A biaxial molecular magnet of spin 7/2 in a tilted field: bounds from sums of squares

A giant spin has the anisotropy D S_z² + E′(S_x² − S_y²), with D = −1 and E′ = −0.1, so that z is its easy axis and y its hard one. The Zeeman field is (6, 0, 4). On the 8 states of S = 7/2, with [S_x, S_y] = iS_z,
H = −0.1 S_x² + 0.1 S_y² − S_z² − 6 S_x − 4 S_z.
Bound the lowest eigenvalue E.

Bounds are rounded outwards (lower ones down, upper ones up). Gaps and percentages come from the printed numbers, unless stated otherwise.

A coherent state along the unit vector n has ⟨S_x²⟩ = 10.5 n_x² + 1.75, so ⟨H⟩ = −1.05 n_x² + 1.05 n_y² − 10.5 n_z² − 21 n_x − 14 n_z − 1.75. At n = (0.58, 0, √0.6636), E ≤ −32.6556. At the unrounded minimum the curvatures of ⟨H⟩/S are 8.4907 and 11.517, so harmonic fluctuations would lower its −32.65571 by (√11.517 − √8.4907)²/4, to −32.71326 (uncertified). With m the projection on the unrounded best n, the states m = 5/2 and 3/2 lie 10.0 and 18.9 above m = 7/2, and |⟨7/2|H|3/2⟩| ≈ 1.16. Mixing m ≥ 3/2 gives E ≤ −32.72684 and m ≥ −1/2 gives E ≤ −32.72953.

Berezin–Lieb. H is an integral over coherent-state projectors, which resolve the identity, of a function found by S_x → 4.5 n_x and S_x² → 4.5·5 n_x² − 2.25. So E is at least that function's minimum on the sphere. The function is −2.25 n_x² + 2.25 n_y² − 22.5 n_z² − 27 n_x − 18 n_z + 2.25. Adding 32.625 (n² − 1) and completing squares, E ≥ 2.25 − 32.625 − 13.5²/30.375 − 9²/10.125 ≥ −44.3750.

Real squares. Adding 1.59 times the Casimir S_x² + S_y² + S_z² = 15.75 gives H + 25.0425 = 1.49 S_x² + 1.69 S_y² + 0.59 S_z² − 6 S_x − 4 S_z. Completing each square, E ≥ −25.0425 − 3²/1.49 − 2²/0.59 ≥ −37.8625. Equality would need the sharp values S_x ≈ 2.01, S_y = 0 and S_z ≈ 3.39, against ΔS_x ΔS_y ≥ |⟨S_z⟩|/2 ≈ 1.695.

Complex squares are positive too, and bring in the commutators:
A = 1.371 S_x + 1.348 iS_y − 2.83, A†A = 1.879641 S_x² + 1.817104 S_y² − 7.75986 S_x − 1.848108 S_z + 8.0089,
B = 0.471 S_z − 0.34 iS_y − 1.326, B†B = 0.1156 S_y² + 0.221841 S_z² − 0.16014 S_x − 1.249092 S_z + 1.758276.
With 1.471 times the Casimir,
H + 23.16825 = 1.371 S_x² + 1.571 S_y² + 0.471 S_z² − 6 S_x − 4 S_z = A†A/1.371 + B†B/0.471 + r S_y² − 2.83²/1.371 − 1.326²/0.471,
where r = 1.571 − 1.348²/1.371 − 0.34²/0.471 ≈ 0.00018 > 0. So E ≥ −23.16825 − 2.83²/1.371 − 1.326²/0.471 ≥ −32.7430.

Diagonalization gives E ≤ −32.729616, which is about 0.0739 below the best coherent state's −32.65571. Gaps are shares of that 0.0739. The ground state's unrounded moments give ⟨A†A/1.371⟩ ≈ 0.0049, ⟨B†B/0.471⟩ ≈ 0.0082 and ⟨r S_y²⟩ ≈ 0.00026. The harmonic estimate is too high by 22%. The best sums of squares of polynomials of degree d in the spin give these bounds, beside the (uncertified) moments of their dual solutions. Each row has its own certificate, which isn't printed, so d = 1 can beat the rounded squares above.
d | operators | E ≥ | gap | ⟨S_x²⟩ | ⟨S_y²⟩ | ⟨S_z²⟩ | ⟨S_x⟩ | ⟨S_z⟩ | time
1 | 4 | −32.742712 | 18% | 5.65 | 1.43 | 8.67 | 2.06 | 2.82 | 20 ms
2 | 9 | −32.729617 | 0.0014% | 5.59 | 1.48 | 8.69 | 2.06 | 2.82 | 40 ms
exact | – | −32.729617 | – | 5.59 | 1.48 | 8.69 | 2.06 | 2.82 | –

For other spins, with the linear terms multiplied by S/3.5, the energy, that scale and each method's gap are below. The row S = 7/2 uses the figures above, and the others unrounded ones.
S | E ≤ | scale | Berezin–Lieb | real squares | d = 1 | d = 2
7/2 | −32.7296 | 0.0739 | 15758% | 6946% | 18% | 0.0014%
7 | −129.7287 | 0.135 | 16610% | 7767% | 8.1% | ≤0.01%
14 | −516.6803 | 0.257 | 17071% | 8229% | 3.9% | ≤0.01%